Bottom of the lowest band, from local energies, in a tetragonal lattice with space group P4̄2₁c

A particle in the infinite continuum has H = −∇² + V, where

V = 2.5 C₁ − 3 C₂ − 2.5 C₃
C₁ = cos x cos z + cos y cos z
C₂ = sin 2x sin y − sin x sin 2y
C₃ = cos 2x sin z − cos 2y sin z

The coordinates are the phases bᵢ·r of the cell's reciprocal basis, so ∇² = ∂x² + ∂y² + 1.5∂z², with energies in units of ħ²b₁²/2m. Reciprocal vectors G = (h, j, l) have integer entries, and |G|² = h² + j² + 1.5l². Bound the least energy E₀, which is measured from V's mean.

Bounds are rounded outwards (lower ones down, upper ones up). Percentages come from the printed numbers.

Term by term V ≥ −(2.5×2 + 3×2 + 2.5×2) = −16, and subdividing the cell proves V ≥ v = −7.09. To improve on E₀ ≥ −7.09, write H = (∇ + ∇S)†·(∇ + ∇S) + ε, with S real and periodic. Here ε = V + ∇²S − |∇S|² is the local energy of exp(−S). The first term is nonnegative and annihilates exp(−S), so min ε ≤ E₀ ≤ max ε (Barta).

Build S from C₁, C₂ and C₃. Each symmetrized wave C below has −∇²C = tC, so its coefficient in ∇Cᵢ·∇Cⱼ is that in CᵢCⱼ times (tᵢ + tⱼ − t)/2.

wave | t | size at most
C₁ | 2.5 | 2
C₂ | 5 | 2
C₃ | 5.5 | 2
C₄ = cos x cos y | 2 | 1
C₅ = cos 2x + cos 2y | 4 | 2
C₆ = cos 2z | 6 | 1
C₇ = sin 2x sin y sin z + sin x sin 2y sin z | 6.5 | 2
C₈ = cos x sin 2z − cos y sin 2z | 7 | 2
C₉ = cos 2x cos 2y | 8 | 1
C₁₀ = cos x cos y cos 2z | 8 | 1
C₁₁ = cos 3x cos y + cos x cos 3y | 10 | 2
C₁₂ = cos 2x cos 2z + cos 2y cos 2z | 10 | 2
C₁₃ = cos 2x cos y sin 2z − cos x cos 2y sin 2z | 11 | 2
C₁₄ = sin 3x sin y cos z − sin x sin 3y cos z | 11.5 | 2
C₁₅ = cos 2x cos 2y cos 2z | 14 | 1
C₁₆ = sin 3x sin 2y sin z + sin 2x sin 3y sin z | 14.5 | 2
C₁₇ = cos 3x sin 2z − cos 3y sin 2z | 15 | 2
C₁₈ = cos 4x + cos 4y | 16 | 2
C₁₉ = cos 3x cos 3y | 18 | 1
C₂₀ = sin 4x sin y sin z + sin x sin 4y sin z | 18.5 | 2
C₂₁ = cos 4x cos 2y + cos 2x cos 4y | 20 | 2
C₂₂ = cos 4x cos 2z + cos 4y cos 2z | 22 | 2

C₁² = 1/2 + C₄ + (1/4) C₅ + (1/2) C₆ + C₁₀ + (1/4) C₁₂, so |∇C₁|² = 5/4 + (3/2) C₄ + (1/8) C₅ − (1/4) C₆ − (3/2) C₁₀ − (5/8) C₁₂
C₁C₂ = (1/2) C₁₄, so ∇C₁·∇C₂ = −C₁₄
C₁C₃ = (1/4) C₈ + (1/2) C₁₃ + (1/4) C₁₇, so ∇C₁·∇C₃ = (1/8) C₈ − (3/4) C₁₃ − (7/8) C₁₇
C₂² = 1/2 − (1/2) C₄ − (1/4) C₅ + (1/2) C₁₁ − (1/4) C₁₈ − (1/2) C₁₉ + (1/4) C₂₁, so |∇C₂|² = 5/2 − 2 C₄ − (3/4) C₅ + (3/4) C₁₈ + 2 C₁₉ − (5/4) C₂₁
C₂C₃ = (1/2) C₇ − (1/2) C₁₆ + (1/2) C₂₀, so ∇C₂·∇C₃ = C₇ + C₁₆ − 2 C₂₀
C₃² = 1/2 − (1/2) C₆ − C₉ + C₁₅ + (1/4) C₁₈ − (1/4) C₂₂, so |∇C₃|² = 11/4 − (5/4) C₆ − (3/2) C₉ − (3/2) C₁₅ − (5/8) C₁₈ + (11/8) C₂₂

For S = s₁C₁ + s₂C₂ + s₃C₃, ε has mean −1.25 s₁² − 2.5 s₂² − 2.75 s₃², and its terms include C₁ times 2.5 − 2.5 s₁, C₂ times −3 − 5 s₂ and C₃ times −2.5 − 5.5 s₃.

The coefficients 1, −0.6 and −5/11 would make ∇²S cancel V. Tuned for a term-by-term estimate, S = 0.29 C₁ − 0.25 C₂ − 0.27 C₃ gives
ε = −0.46185 + 1.775 C₁ − 1.75 C₂ − 1.015 C₃ − 0.00115 C₄ + 0.0363625 C₅ + 0.11215 C₆ − 0.135 C₇ + 0.019575 C₈ + 0.10935 C₉ + 0.12615 C₁₀ + 0.0525625 C₁₂ − 0.11745 C₁₃ − 0.145 C₁₄ + 0.10935 C₁₅ − 0.135 C₁₆ − 0.137025 C₁₇ − 0.0013125 C₁₈ − 0.125 C₁₉ + 0.27 C₂₀ + 0.078125 C₂₁ − 0.1002375 C₂₂.
The waves add up to at most 12.119 in size, so E₀ ≥ −12.59, which is no better than v.

Tuned for the true minimum, S = 0.47 C₁ − 0.37 C₂ − 0.28 C₃ gives
ε = −0.833975 + 1.325 C₁ − 1.15 C₂ − 0.96 C₃ − 0.05755 C₄ + 0.0750625 C₅ + 0.153225 C₆ − 0.2072 C₇ + 0.0329 C₈ + 0.1176 C₉ + 0.33135 C₁₀ + 0.1380625 C₁₂ − 0.1974 C₁₃ − 0.3478 C₁₄ + 0.1176 C₁₅ − 0.2072 C₁₆ − 0.2303 C₁₇ − 0.053675 C₁₈ − 0.2738 C₁₉ + 0.4144 C₂₀ + 0.171125 C₂₁ − 0.1078 C₂₂.
Subdivision proves −3.13 ≤ ε ≤ 2.9 everywhere.

Since min ε is concave in S, it can be maximized numerically, and then proved by subdivision. The listed waves join S in order of their terms' sizes in the last ε above. The shortfall is measured from the upper end of −2.072 ≤ E₀ ≤ −2.071, which Ritz's method and a Schur complement give in 498 fully symmetric functions (the ground state is positive, so it has that symmetry).

waves in S | rounded coefficients of C₁, C₂, C₃ | E₀ ≥ | relative shortfall | time
C₁, C₂ and C₃ | 0.48, −0.37, −0.28 | −3.13 | 51% | 0.4 s
+ C₁₄, C₂₀ | 0.44, −0.36, −0.31 | −2.94 | 42% | 1.5 s
+ C₇, C₁₆, C₁₇ | 0.59, −0.37, −0.35 | −2.71 | 31% | 0.7 s
+ C₁₀, C₁₂, C₁₃, C₁₉, C₂₁ | 0.67, −0.45, −0.36 | −2.55 | 23% | 0.9 s
+ C₄, C₅, C₆, C₈, C₉, C₁₁, C₁₅, C₁₈, C₂₂ | 0.64, −0.45, −0.37 | −2.32 | 12% | 1.0 s

Second-order perturbation theory gives −2.5²×(1/2)/2.5 − 3²×(1/2)/5 − 2.5²×(1/2)/5.5 ≈ −2.718, which is provably too low, by about 31% of |E₀|.

Scale V by λ, and compare the first row's bound and relative shortfall with those of the Schur complement on the 6 functions of least t, which lowers λV among the rest to a floor proved afresh for each λ. Barta's bounds use the unrounded coefficients.

λ | E₀ at most | floor of λV | rounded coefficients in S | Barta | Schur
0.25 | −0.16570 | −1.78 | 0.21, −0.12, −0.11 | −0.348 (110%) | −0.16629 (0.36%)
1 | −2.071 | −7.09 | 0.48, −0.37, −0.28 | −3.13 (51%) | −2.53 (22%)
4 | −15.5 | −28.4 | 0.89, −0.86, −0.66 | −19.0 (23%) | −26.6 (72%)
16 | −86.2 | −114 | 1.7, −1.8, −1.4 | −92.9 (7.8%) | −130.7 (52%)

Barta's bound is the higher only at λ = 4 and 16.